Raising a lower bound a few operators at a time: 5 electrons in 4 orbitals of the radical O=[C]C=O

The radical C₂HO₂ (SMILES O=[C]C=O, with its heavy atoms numbered from the left). It lies in the xy plane. Bond lengths in Å: O1–C2 1.16; C2–C3 1.36; C3–O4 1.23. We keep 5 electrons in 4 localized ROHF/cc-pVDZ orbitals of the doublet, and freeze the other 24. Filled in the mean field: 1 = πz(C3–O4), 2 = p(O4). Half filled: 3 = pz(O1) − pz(C2) − pz(C3) + pz(O4). Empty: 4 = πz*(C2–C3–O4).

Let a_p and b_p remove an up and a down electron from orbital p, and E_pq = a_p†a_q + b_p†b_q. Then H = Σ h_pq E_pq + ½ Σ (pq|rs) (E_pq E_rs − δ_qr E_ps) is defined by these rounded integrals, with h_pq = h_qp and (pq|rs) = (qp|rs) = (rs|pq). Any others are set to zero. That can drop small repulsion integrals. With that and the rounding, this H is only a model of the active space. Energies are in millihartree.
h11 = −2421, h22 = −2665, h33 = −1802, h44 = −1464, h13 = −411, h14 = −88, h34 = −430
(11|11) = 507, (11|22) = 520, (11|33) = 399, (11|44) = 403, (22|22) = 747, (22|33) = 395, (22|44) = 350, (33|33) = 395, (33|44) = 399, (44|44) = 459
(12|12) = 21, (13|13) = 120, (14|14) = 79, (23|23) = 13, (24|24) = 6, (34|34) = 116
(11|13) = 78, (11|14) = −7, (11|34) = 109, (22|13) = 166, (22|14) = 60, (22|34) = 139, (33|13) = 16, (33|14) = 18, (33|34) = 11, (44|13) = −35, (44|14) = −30, (44|34) = −2
(12|23) = 15, (12|24) = 9, (13|14) = 59, (13|34) = 69, (14|34) = −18, (23|24) = 8

E₀ is the lowest energy of this finite-basis H for 5 electrons with total spin 1/2. ⟨H⟩ is linear in the moments γ_pq = ⟨E_pq⟩ and Γ(pq|rs) = ⟨E_pq E_rs⟩ − δ_qr γ_ps, the spin-free one- and two-electron reduced density matrices (RDMs). As H is real, we can take the state to be real, with γ_pq = γ_qp and Γ(pq|rs) = Γ(rs|pq) = Γ(qp|sr). Minimizing ⟨H⟩ over all values of the moments that meet a chosen set of necessary conditions is a semidefinite program, and gives a lower bound (the variational 2-RDM method, or bootstrap).

Our operators are the excitations E_pq, the triplet excitations M_pq = √6 b_p†a_q, the singlet pairs S_pq = b_q a_p + b_p a_q, the triplet pairs T_pq = √6 a_q a_p, the hole pairs S† and T†, and c_p = √2 a_p and c†. The square roots only clear fractions. Averaging a state over all directions of its spin leaves γ and Γ unchanged, so we always do so, for trial states too. Then γ and Γ determine the averages of our operators' products. Normal ordering gives
⟨E_pq†E_rs⟩ = δ_pr γ_qs + Γ(qp|rs)
⟨M_pq†M_rs⟩ = 3δ_pr γ_qs − Γ(qp|rs) − 2Γ(qs|rp)
⟨S_pq†S_rs⟩ = Γ(pr|qs) + Γ(ps|qr)
⟨T_pq†T_rs⟩ = Γ(pr|qs) − Γ(ps|qr)
For holes, add 2δ_pq w_rs + 2δ_rs w_pq − δ_ps w_rq − δ_rq w_ps to each Γ(pq|rs), where w = δ − γ.

The N-representability conditions that we impose are:
- Sum rules, two for the number of electrons and one for the total spin: Σ γ_pp = 5, Σ_r Γ(pq|rr) = 4γ_pq and Σ Γ(pq|qp) = −4.
- Box bounds: 0 ≤ γ_pp ≤ 2, 0 ≤ Γ(pp|qq) ≤ 4, and any other γ is within ±1 and Γ within ±2.
- ⟨A†A⟩ ≥ 0 for each single operator A above.
- The square O†O has ⟨O†O⟩ ≥ 0 for every real combination O of the operators in a chosen basis, so that their moment matrix ⟨A†B⟩ is positive semidefinite. It has a block for each type of operator, and the constant 1 counts as type E. Complete blocks give the P (S, T), Q (S†, T†) and G (E, M) conditions.

This H is small enough to diagonalize, so we do that first. To make a trial state, we take the main kets of the exact lowest state, and optimize and round their amplitudes. This trial state, which we don't normalize, gives an upper bound. In its kets, pq creates the singlet pair a_p†b_q† + a_q†b_p†, pp creates a_p†b_p†, and a lone p creates a_p†.
ψ = 100|11 22 3⟩ − 9|22 44 3⟩ + 7|22 33 4⟩ + 6|22 33 1⟩ + 6|22 34 1⟩ − 5|11 22 4⟩ − 5|13 22 4⟩ − 3|22 44 1⟩
Its energy is U ≈ −7249.274, and its correlation energy, counted from its first ket, is 22. The orbitals hold 1.95, 2.00, 1.00 and 0.04 electrons, each rounded separately. By the gap we mean U minus the lower bound, and by a gain or loss a rise or fall of the lower bound. We also solve with complete blocks beforehand, and use that bound and E₀ to judge our progress and decide when to stop.

We start from 25 operators, and add 10 by a quick search that, after each solve, takes the candidate with the highest estimated gain per operator. That gives this basis:
Complete blocks: c, c†
Block E: 1, E11, E13, E14, E22, E31, E33, E34, E44
Block M: M11, M13, M14, M22, M33, M34, M44
Block S: S11, S22, S33, S44
Block S†: all but S12†, S23† and S24†
The bound is then −7268.00.

At each step we look for single operators or small groups that would rule out the current minimizer, and shortlist them, mainly by cheap estimates that use ψ. We try each candidate by solving again, and keep the one that raises the bound most per operator. Those that we show or work through are picked afterwards: the winner, and a sample that favours large gains and violations. Choices are made before rounding, and ties or very near ties are broken arbitrarily. Gains, losses and computed bounds follow from the rounded gaps, so a very small gain or loss shows as zero. Moments, matrix entries, weights and other diagnostics are each rounded from unrounded values, so they can disagree in the last digits, or show as zero when small. Numbers are computed in floating point unless they are called proved. Proved bounds are rounded outwards, and the windows between them come from the printed numbers, as do percentages. By the minimizer we mean the optimal moments, taken near their analytic centre if they aren't unique.

The dual solution is a certificate: it writes ⟨H⟩ as the bound plus nonnegative terms, such as weighted squares. A term's slack is its value in ψ, so the slacks add up to the gap and show where the bound, or ψ, falls short. In a tight certificate, an operator's square can therefore have a large weight only if the operator nearly annihilates ψ. A certificate's split into squares isn't unique, so squares that we quote in different places can come from different splits. In tables, O combines the new operators, and perhaps some already in the basis, so that its square has a negative average at the minimizer.

Step 1. The gap is 18.73. We try 16 candidates, and show 9.
Slack in each block or other part of the certificate, leaving out any that rounds to zero: E 6.1, M 4.6, S 1.0, S† 7.0.
add | O | ⟨O†O⟩ | in ψ | gain
E41 | E14 − 0.5 E34 + 0.2 E41 − 0.1 E11 | −0.033 | 0.057 | 3.37
E43 | E14 − 0.7 E13 − 0.5 E34 − 0.3 E43 | −0.059 | 0.041 | 5.39
M41 | M11 − 0.6 M14 − 0.5 M44 + 0.2 M41 | −0.090 | 0.21 | 3.12
S14 | S44 − 0.7 S14 + 0.4 S33 + 0.2 S11 | −0.055 | 0.052 | 1.11
S14, S34 | S34 − 0.8 S14 | −0.12 | 0.024 | 6.36
S34 | S34 − 0.5 S33 − 0.5 S44 | −0.11 | 0.020 | 2.23
S12†, S24† | S12† + 0.7 S24† | −0.082 | 0 | 0.39
S23†, S24† | S23† − 0.3 S24† | −0.0072 | 0 | 0.01
T13†, T14† | T13† + 0.7 T14† | −0.12 | 0.039 | 1.64
We keep E43. The new certificate has E43 in the square of E13 + 0.9 E34 + 0.31 E43 + 1.74 + …, with weight 67, and its cross terms with E43 supply 41 of the coefficient 138 of Γ(13|34) in ⟨H⟩.

Step 2. The gap is 13.34. We try 16 candidates, and show 9.
Slack by part: E 5.6, M 4.4, S 0.8, S† 2.5.
(a) The minimizer has Γ(14|34) = 0.14 (0.03 in ψ; coefficient −36 in ⟨H⟩, counting every term with this moment) and Γ(14|14) = −0.30 (−0.17 in ψ; coefficient 79 in ⟨H⟩). For A = E14, B = E34, C = E41 and D = E43,
⟨A†A⟩ = γ44 + Γ(14|41) = 0.054
⟨A†B⟩ = Γ(14|43) = 0.001, ⟨B†B⟩ = γ44 + Γ(34|43) = 0.031
⟨A†C⟩ = Γ(14|14) = −0.298, ⟨B†C⟩ = Γ(14|34) = 0.14, ⟨C†C⟩ = γ11 + Γ(14|41) = 1.91
⟨A†D⟩ = Γ(14|34) = 0.139, ⟨B†D⟩ = Γ(34|34) = −0.03, ⟨C†D⟩ = γ13 + Γ(14|43) = 0.02, ⟨D†D⟩ = γ33 + Γ(34|43) = 0.99
So O = A − 0.6B + 0.2C − 0.2D has ⟨O†O⟩ = −0.037, against 0.054 in ψ.
Adding E41 gains 5.18.
(b) The minimizer has Γ(14|34) = 0.139 (0.03 in ψ; coefficient −36 in ⟨H⟩), Γ(14|14) = −0.298 (−0.17 in ψ; coefficient 79 in ⟨H⟩), Γ(11|11) = 1.93, Γ(11|13) = 0.02, Γ(11|33) = 1.96, Γ(13|31) = −0.93 and Γ(44|44) = 0.057. For O = S44 − 0.3 S13 + 0.2 S11,
⟨O†O⟩ = 2Γ(44|44) + 0.09[Γ(11|33) + Γ(13|31)] + 0.08Γ(11|11) − 1.2Γ(14|34) + 0.8Γ(14|14) − 0.24Γ(11|13) = 0.114 + 0.093 + 0.154 − 0.167 − 0.238 − 0.005 = −0.049, against 0.11 in ψ.
Adding S13 gains 2.56.
Gains from other candidates: M31 → 1.52; M41 → 2.28; M43 → 0.75; S14 → 0.57; S12†, S23† and S24† → 0.97; S23† and S24† → 0.15; T13† and T14† → 0.07.
We keep E41, which moves an electron from πz(C3–O4) to πz*(C2–C3–O4). To see why E14 and E41 go together, note that E14|22 44 3⟩ = E41|11 22 3⟩. These kets have amplitudes −9 and 100 in ψ, so they cancel in E14 + 0.09 E41. Its square averages to 0.0057 in ψ, against 0.021 for E14 alone. The new certificate has E41 in the square of E14 − 0.53 E11 + 0.14 E41 + 1.36 + …, with weight 136, and its cross terms with E41 supply 37 of the coefficient 79 of Γ(14|14) in ⟨H⟩.

Step 3. The gap is 8.16. We try 22 candidates, and show 9.
Slack by part: E 4.4, M 2.8, S 0.3, S† 0.7.
Terms with most slack, taking at most one from each block: the square of E34 − 0.85 E44 − 0.79 E33 + 1.87 + … with weight 124 has 2.7; the square of M44 − 0.79 M22 + 0.77 M11 + 0.74 M13 + … with weight 14 has 1.8.
The minimizer has Γ(14|34) = 0.11 (0.03 in ψ; coefficient −36 in ⟨H⟩) and Γ(14|14) = −0.24 (−0.17 in ψ; coefficient 79 in ⟨H⟩). For A = S44, B = S33, C = S13 and D = S11,
⟨A†A⟩ = 2Γ(44|44) = 0.087
⟨A†B⟩ = 2Γ(34|34) = −0.047, ⟨B†B⟩ = 2Γ(33|33) = 0.08
⟨A†C⟩ = 2Γ(14|34) = 0.215, ⟨B†C⟩ = 2Γ(13|33) = −0.07, ⟨C†C⟩ = Γ(11|33) + Γ(13|31) = 1.01
⟨A†D⟩ = 2Γ(14|14) = −0.475, ⟨B†D⟩ = 2Γ(13|13) = −0.01, ⟨C†D⟩ = 2Γ(11|13) = −0.06, ⟨D†D⟩ = 2Γ(11|11) = 3.88
So O = A + 0.3B − 0.2C + 0.1D has ⟨O†O⟩ = −0.026, against 0.035 in ψ.
Adding S13 gains 0.77.
Other candidates:
add | O | ⟨O†O⟩ | in ψ | gain
E21, E24 | E24 + 0.6 E21 | −0.023 | 0 | 0.22
M31, M41, M43 | M14 − 0.1 M31 − 0.1 M33 − 0.1 M41 + 0.1 M43 | −0.052 | 0.024 | 2.69
M41 | M14 − 0.5 M22 − 0.1 M33 − 0.1 M41 | −0.028 | 0.020 | 0.61
M41, M43 | M14 − 0.4 M22 − 0.1 M33 − 0.1 M41 + 0.1 M43 | −0.054 | 0.034 | 1.25
S13, S34 | S34 − 0.8 S44 + 0.3 S13 | −0.046 | 0.011 | 2.40
S34 | S44 + 0.7 S33 − 0.6 S34 + 0.1 S11 | −0.014 | 0.011 | 0.20
S12†, S23† | S12† + S23† | −0.075 | 0 | 0.90
T12†, T24† | T12† + 0.3 T24† | −0.0081 | 0 | 0.14
We keep S13 and S34. Note that S34|22 34 1⟩ = −2 S13|11 22 3⟩ and S34|13 22 4⟩ = S13|11 22 3⟩. In ψ, |22 34 1⟩, |13 22 4⟩ and |11 22 3⟩ have amplitudes 6, −5 and 100, so they cancel in S34 + 0.17 S13. Its square averages to 0.010 in ψ, against 0.040 for S34 alone. The new certificate has S13 in the square of S34 − 0.76 S44 − 0.39 S33 + 0.2 S13 + …, with weight 69, and its cross terms with S13 supply 27 of the coefficient 138 of Γ(13|34) in ⟨H⟩.

Step 4. The gap is 5.76. We try 17 candidates.
Terms with most slack: the square of M11 + 0.86 M44 + 0.75 M13 − 0.43 M14 + … with weight 16 has 1.8; the square of E44 + 0.9 E11 + 0.87 E33 − 2.74 + … with weight 158 has 1.6.
As a check, we then solve for each operator not yet in block M, with these gains: M12 → 0.00; M21 → 0.00; M23 → 0.00; M24 → 0.00; M31 → 0.22; M32 → 0.00; M41 → 0.57; M42 → 0.00; M43 → 0.10.
And for each not yet in block S: S12 → 0.00; S14 → 1.48; S23 → 0.00; S24 → 0.00.
The best of these is also the best of our candidates. We keep S14, which takes a singlet pair from πz(C3–O4) and πz*(C2–C3–O4). Since S14 takes an electron from the nearly empty πz*(C2–C3–O4), it nearly annihilates ψ, and its square averages to only 0.0034 there. The new certificate has S14 in the square of S34 − 0.49 S14 − 0.18 S33 + 0.11 S13 + …, with weight 127, and its cross terms with S14 supply 45 of the coefficient 138 of Γ(13|43) in ⟨H⟩.

Step 5. The gap is 4.28. We try 13 candidates, and show 9.
Terms with most slack: the square of E13 − 0.9 E44 − 0.88 E11 + 2.63 + … with weight 118 has 1.2; the square of M11 + 0.54 M13 + 0.39 M44 − 0.33 M22 + … with weight 17 has 1.1.
(a) The minimizer has Γ(12|24) = −0.020 (0.006 in ψ; coefficient 18 in ⟨H⟩) and Γ(14|14) = −0.23 (−0.17 in ψ; coefficient 79 in ⟨H⟩). For A = M14, B = M22, C = M33 and D = M41,
⟨A†A⟩ = 3γ44 − 2Γ(11|44) − Γ(14|41) = 0.104
⟨A†B⟩ = −2Γ(12|24) − Γ(14|22) = 0.031, ⟨B†B⟩ = 3γ22 − 3Γ(22|22) = 0.040
⟨A†C⟩ = −2Γ(13|34) − Γ(14|33) = 0.315, ⟨B†C⟩ = −Γ(22|33) − 2Γ(23|32) = 0.01, ⟨C†C⟩ = 3γ33 − 3Γ(33|33) = 2.96
⟨A†D⟩ = −3Γ(14|14) = 0.680, ⟨B†D⟩ = −2Γ(12|24) − Γ(14|22) = 0.03, ⟨C†D⟩ = −2Γ(13|34) − Γ(14|33) = 0.32, ⟨D†D⟩ = 3γ11 − 2Γ(11|44) − Γ(14|41) = 5.82
So O = A − 0.5B − 0.1C − 0.1D has ⟨O†O⟩ = −0.018, against 0.020 in ψ.
Adding M41 gains 0.51.
(b) The minimizer has Γ(12|24) = −0.020 (0.006 in ψ; coefficient 18 in ⟨H⟩) and Γ(23|42) = 0.020 (0.037 in ψ; coefficient 16 in ⟨H⟩). For A = E24, B = E23 and C = E21,
⟨A†A⟩ = γ44 + Γ(24|42) = 0
⟨A†B⟩ = γ34 + Γ(23|42) = −0.008, ⟨B†B⟩ = γ33 + Γ(23|32) = 0.001
⟨A†C⟩ = γ14 + Γ(12|24) = −0.014, ⟨B†C⟩ = γ13 + Γ(12|23) = −0.010, ⟨C†C⟩ = γ11 + Γ(12|21) = 0.01
So O = A + 0.9B + 0.7C has ⟨O†O⟩ = −0.041, against 0 in ψ.
Adding E21, E23 and E24 gains 0.55, though none of them helps alone.
Gains from other candidates: E23 and E24 → 0.06; M31 → 0.21; S12† and S23† → 0.61; S12†, S23† and S24† → 0.80; S12† and S24† → 0.27; S23† and S24† → 0.03; T12†, T23† and T24† → 0.02.
We keep M41, which moves an electron from πz(C3–O4) to πz*(C2–C3–O4) and flips its spin. Note that M14|22 44 3⟩ = −M41|11 22 3⟩. These kets have amplitudes −9 and 100 in ψ, so they cancel in M14 − 0.09 M41. Its square averages to 0.052 in ψ, against 0.10 for M14 alone. The new certificate has M41 in the square of M14 − 0.63 M11 − 0.25 M22 − 0.11 M41 + …, with weight 26, and its cross terms with M41 supply 18 of the coefficient 79 of Γ(14|14) in ⟨H⟩.

Step 6. The gap is 3.77. We try 13 candidates, and show 7.
Slack by part: E 1.22, M 1.39, S 0.27, S† 0.89.
(a) The minimizer has Γ(23|42) = 0.021 (0.037 in ψ; coefficient 16 in ⟨H⟩) and Γ(22|33) = 2.000 (2.010 in ψ). For A = S23† and B = S24†,
⟨A†A⟩ = 2 − γ22 − γ33 + Γ(22|33) + Γ(23|32) = 0
⟨A†B⟩ = −γ34 + Γ(22|34) + Γ(23|42) = −0.012, ⟨B†B⟩ = 2 − γ22 − γ44 + Γ(22|44) + Γ(24|42) = 0.000
So O = A + B has ⟨O†O⟩ = −0.024, against 0 in ψ.
Adding S23† and S24† gains 0.18, though neither helps alone.
(b) The minimizer has Γ(23|42) = 0.021 (0.037 in ψ; coefficient 16 in ⟨H⟩), γ33 = 1.005, γ34 = −0.036, γ44 = 0.048, Γ(23|32) = −1.004 and Γ(24|42) = −0.048. For O = E23 + E24,
⟨O†O⟩ = [γ33 + Γ(23|32)] + [γ44 + Γ(24|42)] + 2[γ34 + Γ(23|42)] = 0.001 + 0.000 − 0.030 = −0.029, against 0 in ψ.
Adding E23 and E24 gains 0.24, though neither helps alone.
(c) The minimizer has Γ(14|14) = −0.21 (−0.17 in ψ; coefficient 79 in ⟨H⟩) and Γ(13|14) = −0.090 (−0.072 in ψ; coefficient 118 in ⟨H⟩). For A = M14, B = M31, C = M33 and D = M41,
⟨A†A⟩ = 3γ44 − 2Γ(11|44) − Γ(14|41) = 0.1078
⟨A†B⟩ = −3Γ(13|14) = 0.271, ⟨B†B⟩ = 3γ11 − 2Γ(11|33) − Γ(13|31) = 2.92
⟨A†C⟩ = −2Γ(13|34) − Γ(14|33) = 0.308, ⟨B†C⟩ = 3γ13 − 3Γ(13|33) = 0.02, ⟨C†C⟩ = 3γ33 − 3Γ(33|33) = 2.97
⟨A†D⟩ = −3Γ(14|14) = 0.634, ⟨B†D⟩ = −2Γ(11|34) − Γ(13|41) = 0.14, ⟨C†D⟩ = −2Γ(13|34) − Γ(14|33) = 0.31, ⟨D†D⟩ = 3γ11 − 2Γ(11|44) − Γ(14|41) = 5.83
So O = A − 0.1B − 0.1C − 0.1D has ⟨O†O⟩ = −0.0082, against 0.010 in ψ.
Adding M31 gains 0.76.
Gains from other candidates: S12† and S23† → 0.31; S12†, S23† and S24† → 0.46; S12† and S24† → 0.07; T12†, T23† and T24† → 0.00.
We keep M31.

Step 7. The gap is 3.01. We try 10 candidates, and show 6.
Terms with most slack: the square of E44 + 0.96 E11 − 0.8 E13 − 2.73 + … with weight 144 has 0.9; the square of S33† − 0.64 S13† + 0.36 S14† + 0.29 S11† + … with weight 51 has 0.8.
add | O | ⟨O†O⟩ | in ψ | gain
E21, E23 | E23 + 0.7 E21 | −0.0058 | 0 | 0.04
E21, E24 | E24 − 0.4 E21 | −0.0029 | 0 | 0.12
E23, E24 | E24 + 0.9 E23 | −0.022 | 0 | 0.15
M43 | M14 − 0.1 M33 − 0.1 M41 − 0.08 M31 + 0.06 M43 | −0.0059 | 0.0084 | 0.32
S12†, S23† | S12† + S23† | −0.037 | 0 | 0.32
T12†, T23†, T24† | T12† − 0.7 T24† + 0.6 T23† | −0.013 | 0 | 0.11
We keep M43. The new certificate has M43 in the square of M14 + 0.18 M13 − 0.1 M33 + 0.04 M43 + …, with weight 61, and its cross terms with M43 supply −15 of the coefficient −36 of Γ(14|34) in ⟨H⟩.

Step 8. The gap is 2.690. We try 14 candidates, and show 6.
(a) The minimizer has Γ(23|42) = 0.021 (0.037 in ψ; coefficient 16 in ⟨H⟩) and γ14 = −0.002 (−0.006 in ψ; coefficient −176 in ⟨H⟩). For A = T12†, B = T23† and C = T24†,
⟨A†A⟩ = 6 − 3γ11 − 3γ22 + Γ(11|22) − Γ(12|21) = 0
⟨A†B⟩ = 3γ13 + Γ(12|23) − Γ(13|22) = −0.002, ⟨B†B⟩ = 6 − 3γ22 − 3γ33 + Γ(22|33) − Γ(23|32) = 0.008
⟨A†C⟩ = 3γ14 + Γ(12|24) − Γ(14|22) = 0.007, ⟨B†C⟩ = −3γ34 + Γ(22|34) − Γ(23|42) = 0.014, ⟨C†C⟩ = 6 − 3γ22 − 3γ44 + Γ(22|44) − Γ(24|42) = 0.018
So O = A + 0.8B − 0.8C has ⟨O†O⟩ = −0.016, against 0 in ψ.
Adding T12†, T23† and T24† gains 0.153.
(b) The minimizer has Γ(12|23) = 0.050 (0.058 in ψ; coefficient 30 in ⟨H⟩) and Γ(13|22) = −0.124 (−0.117 in ψ; coefficient 332 in ⟨H⟩). For A = S12† and B = S23†,
⟨A†A⟩ = 2 − γ11 − γ22 + Γ(11|22) + Γ(12|21) = 0
⟨A†B⟩ = −γ13 + Γ(12|23) + Γ(13|22) = −0.015, ⟨B†B⟩ = 2 − γ22 − γ33 + Γ(22|33) + Γ(23|32) = 0
So O = A + B has ⟨O†O⟩ = −0.030, against 0 in ψ.
Adding S12† and S23† gains 0.274, though neither helps alone.
(c) The minimizer has Γ(23|42) = 0.021 (0.037 in ψ; coefficient 16 in ⟨H⟩), γ33 = 1.007, γ34 = −0.032, γ44 = 0.048, Γ(23|32) = −1.003 and Γ(24|42) = −0.048. For O = E24 + 0.8 E23,
⟨O†O⟩ = [γ44 + Γ(24|42)] + 0.64[γ33 + Γ(23|32)] + 1.6[γ34 + Γ(23|42)] = 0.0000 + 0.0026 − 0.0176 = −0.0150, against 0 in ψ.
Adding E23 and E24 gains 0.110, though neither helps alone.
Gains from other candidates: M12, M21 and M23 → 0.002; M21 and M23 → 0.001; T12† and T23† → 0.005.
We keep S12† and S23†. Since S12† puts an electron into the nearly full p(O4), it nearly annihilates ψ, and its square averages to about 0 there. The new certificate has S12† in the square of S12† + 0.3 S23†, with weight 57.

Step 9. The gap is 2.416. We try 11 candidates, and show 8.
add | O | ⟨O†O⟩ | in ψ | gain
E23, E24 | E24 + 0.9 E23 | −0.013 | 0 | 0.089
E23, E24, E42 | E24 + 0.8 E23 + 0.03 E42 | −0.014 | 0.0018 | 0.140
E24, E42 | E24 + 0.02 E42 | −0.00067 | 0.00078 | 0.031
S24† | S23† + 0.9 S24† | −0.011 | 0 | 0.202
T12†, T23† | T12† − 0.8 T23† | −0.012 | 0 | 0.308
T12†, T23†, T24† | T23† − 0.9 T12† − 0.4 T24† | −0.017 | 0 | 0.407
T12†, T24† | T12† − 0.3 T24† | −0.0014 | 0 | 0.023
T23†, T24† | T23† − 0.8 T24† | −0.0075 | 0 | 0.055
We keep S24†, which puts a singlet pair into p(O4) and πz*(C2–C3–O4). The new certificate has S24† in the square of S12† + 0.42 S24† + 0.14 S23†, with weight 115, and its cross terms with S24† supply 98 of the coefficient 120 of Γ(14|22) in ⟨H⟩.

Step 10. The gap is 2.214. We try 8 candidates, and show 7.
add | O | ⟨O†O⟩ | in ψ | gain
E21, E23 | E23 − 0.8 E21 | −0.0026 | 0 | 0.022
E21, E23, E24 | E23 + 0.9 E24 − 0.8 E21 | −0.0082 | 0 | 0.084
E23, E24 | E24 + 0.6 E23 | −0.0014 | 0 | 0.026
E23, E24, E42 | E24 + 0.6 E23 + 0.02 E42 | −0.0025 | 0.00078 | 0.059
E24, E42 | E24 + 0.02 E42 | −0.00058 | 0.00078 | 0.024
T12†, T23† | T12† − 0.8 T23† | −0.013 | 0 | 0.411
T12†, T24† | T12† − 0.4 T24† | −0.0014 | 0 | 0.024
We keep T12† and T23†. The new certificate has T12† in the square of T23† − 0.75 T12†, with weight 70, and its cross terms with T12† supply −316 of the coefficient −822 of γ13 in ⟨H⟩.

With 13 operators added, the bound is −7251.077 and the gap is 1.803. We stop here, because little is left to gain in this way.

Gains from completing one block: E → 0.081; M → 0.000; S → 0.000; T → 0.000; T† → 0.139.
Completing every block, which gives all of P, Q and G, would leave a gap of 1.611. Adding the T1 and T2 conditions as well, ⟨O†O + OO†⟩ ≥ 0 for every cubic O, would leave 0.105.

The sum-of-squares certificate for the conditions that we chose, rounded to rational numbers and verified in exact arithmetic, proves E₀ ≥ −7251.078. These are some of its main squares:
weight | operator | slack
151 | S34 − 0.37 S14 − 0.36 S44 − 0.29 S33 + … | 0.04
129 | S13† + 0.57 S14† + 0.37 S11† + 0.17 S34† + … | 0.05
90 | M14 + 0.35 M13 + 0.21 M22 − 0.13 M34 + … | 0.66
69 | E11 + E44 + 0.95 E33 − 3.01 + … | 0.28
57 | S33† + 0.35 S11† + 0.04 S44† − 0.04 S34† | 0.15
16 | E13 − 0.7 E14 + 0.45 E33 − 0.4 + … | 0.11
Note that S13†|13 22 4⟩ = 2 S34†|11 22 3⟩ and S13†|22 34 1⟩ = −S34†|11 22 3⟩. In ψ, |13 22 4⟩, |22 34 1⟩ and |11 22 3⟩ have amplitudes −5, 6 and 100, so they cancel in S13† + 0.16 S34†. Its square averages to 0.0052 in ψ, against 0.033 for S13† alone.

With the trial state, we have proved −7251.078 ≤ E₀ ≤ −7249.273, a window of 1.805, or 8.2% of ψ's correlation energy. Our earlier diagonalization gave E₀ ≈ −7249.377, so the lower bound is off by 1.701 and the upper by 0.104.